Lowest energy at 8 flux quanta per cell in a hexagonal lattice with plane group p3

A spinless charge in the infinite plane has H = (−i∇ − A)² + V, with

V = −0.05 C₁ − 0.05 C₂ − 0.05 C₃ + 0.05 C₄
C₁ = cos x + cos y + cos(x − y)
C₂ = sin x − sin y − sin(x − y)
C₃ = sin(2x − y) − sin(x − 2y) − sin(x + y)
C₄ = sin 2x − sin 2y − sin(2x − 2y)

The coordinates are the phases bᵢ·r of the cell's reciprocal basis, so ∇² = ∂x² + ∂x∂y + ∂y², with energies in units of ħ²b₁²/2m. Reciprocal vectors G = (h, j) have integer entries, and |G|² = h² + hj + j². Lengths are in units of 1/b₁. The field B = curl A is uniform, and B times the cell's area is 2π × 8. Bound the bottom E₀ of the spectrum.

Bounds are rounded outwards (lower ones down, upper ones up) unless marked ≈, and the factors exp(−X/2) and √(1 − exp(−X)) below are rounded up. Percentages come from the printed numbers.

The cell's area is 4π²/√0.75, so B ≈ 1.10265779, and without V the Landau levels are (2n + 1)B. Term by term V ≥ −(0.05×3 + 0.05×3 + 0.05×3 + 0.05×3) = −0.6, and subdividing the cell proves V ≥ v = −0.185. Hence E₀ ≥ B + v ≥ 0.917. By the diamagnetic inequality, E₀ is also at least its value with no field, which plane waves put above −0.010. To mix the two, let K = (−i∇ − A)² ≥ B and write H = 0.9K + (0.1K + V). The bracket is at least the bottom of −0.1∇² + V, which plane waves put above −0.058. So E₀ ≥ 0.9B − 0.058 ≥ 0.934, better than either.

Let P project on the lowest Landau level. It turns a wave exp(iG·r) into exp(−X/2) times a unitary, with X = |G|²/2B. These are the waves of V and V²:

wave | G² | sum of coefficients' sizes ≤ | X | exp(−X/2) ≤
C₁ | 1 | 3 | 0.453 | 0.798
C₂ | 1 | 3 | 0.453 | 0.798
C₃ | 3 | 3 | 1.36 | 0.507
C₄ | 4 | 3 | 1.814 | 0.404
C₅ = cos(2x − y) + cos(x − 2y) + cos(x + y) | 3 | 3 | 1.36 | 0.507
C₆ = cos 2x + cos 2y + cos(2x − 2y) | 4 | 3 | 1.814 | 0.404
C₇ = cos(3x − y) + cos(2x − 3y) + cos(x + 2y) | 7 | 3 | 3.17 | 0.205
C₉ = cos(3x − 2y) + cos(2x + y) + cos(x − 3y) | 7 | 3 | 3.17 | 0.205
C₁₀ = sin(3x − 2y) − sin(2x + y) − sin(x − 3y) | 7 | 3 | 3.17 | 0.205
C₁₁ = cos 3x + cos 3y + cos(3x − 3y) | 9 | 3 | 4.081 | 0.130
C₁₂ = sin 3x − sin 3y − sin(3x − 3y) | 9 | 3 | 4.081 | 0.130
C₁₃ = cos(4x − 2y) + cos(2x − 4y) + cos(2x + 2y) | 12 | 3 | 5.44 | 0.066
C₁₄ = cos(4x − y) + cos(3x − 4y) + cos(x + 3y) | 13 | 3 | 5.89 | 0.053
C₁₅ = cos(4x − 3y) + cos(3x + y) + cos(x − 4y) | 13 | 3 | 5.89 | 0.053
C₁₆ = cos 4x + cos 4y + cos(4x − 4y) | 16 | 3 | 7.26 | 0.027

So ‖PVP‖ ≤ 0.15×0.798 + 0.15×0.798 + 0.15×0.507 + 0.15×0.404 = 0.37605. Each wave leaks out of the level with amplitude √(1 − exp(−X)), so the squared coupling to higher levels is at most (0.15×0.604 + 0.15×0.604 + 0.15×0.863 + 0.15×0.915)² ≤ 0.2007. It's also at most ‖PV²P‖, and
V² = 0.015 − 0.0025 C₁ − 0.0075 C₂ + 0.0025 C₄ + 0.0075 C₅ − 0.0025 C₆ − 0.0025 C₇ − 0.0025 C₉ + 0.005 C₁₀ + 0.005 C₁₁ − 0.0025 C₁₂ + 0.00125 C₁₃ + 0.0025 C₁₄ − 0.0025 C₁₅ − 0.00125 C₁₆
makes that at most 0.015 + 0.0075×0.798 + 0.0225×0.798 + 0.0075×0.404 + 0.0225×0.507 + 0.0075×0.404 + 0.0075×0.205 + 0.0075×0.205 + 0.015×0.205 + 0.015×0.13 + 0.0075×0.13 + 0.00375×0.066 + 0.0075×0.053 + 0.0075×0.053 + 0.00375×0.027 ≤ 0.0667. The two blocks of H are at least B − 0.37605 ≥ 0.7266 and 3B + v ≥ 3.1229. The 2×2 matrix with that diagonal and squared coupling 0.0667 gives E₀ ≥ 0.699, which is no improvement. From above, the level's Gaussian state damps each wave by exp(−X). Centred at (0, 0)π, where C₁ ≈ 3.00, C₂ ≈ 0, C₃ ≈ 0 and C₄ ≈ 0, it gives E₀ ≤ 1.008.

The unitaries for (1, 0) and (0, 1) commute up to exp(±2πi × 1/8), so they reduce to 8×8 clock and shift matrices, times phases exp(iθ₁) and exp(iθ₂). Now let P keep N levels. At each θ, Ritz's method gives an upper bound. Any E < (2N + 1)B + v is a lower one if no eigenvalue falls below it on subtracting [PV²P − (PVP)²]/[(2N + 1)B + v − E] (Schur). The best state's energy is stationary in θ, so a grid of half-spacing δ misses it by at most ½Σ|V(G)|(|h| + |j|)²δ² ≈ 1.36δ², an allowance that the lower bounds include.

N | (2N + 1)B + v | E₀ ≥ | E₀ ≤ | width/(B − E₀) | allowance for θ | time
1 | 3.12 | 0.9965 | 0.9986 | 2.0% | 8.0×10⁻⁶ | 1.3 s
2 | 5.33 | 0.99727 | 0.99787 | 0.57% | 8.0×10⁻⁶ | 1.8 s
4 | 9.74 | 0.99745 | 0.99756 | 0.10% | 8.0×10⁻⁶ | 3.3 s
8 | 18.56 | 0.9974618 | 0.9974700 | 0.0078% | 8.0×10⁻⁶ | 7.5 s

So 0.9974618 ≤ E₀ ≤ 0.9974700, and the lattice lowers the energy by between 0.1051877 and 0.1051960. The lowest level's upper bound alone finds 99% of the proved 0.1051877. At other fields:

flux quanta | B | E₀ | B − E₀
0 | 0 | [−0.010, −0.009] | [0.009, 0.010]
4 | 0.5513 | [0.476, 0.477] | [0.074, 0.076]
8 | 1.10265779 | [0.9974618, 0.9974700] | [0.1051877, 0.1051960]
16 | 2.2053 | [2.076, 2.077] | [0.128, 0.130]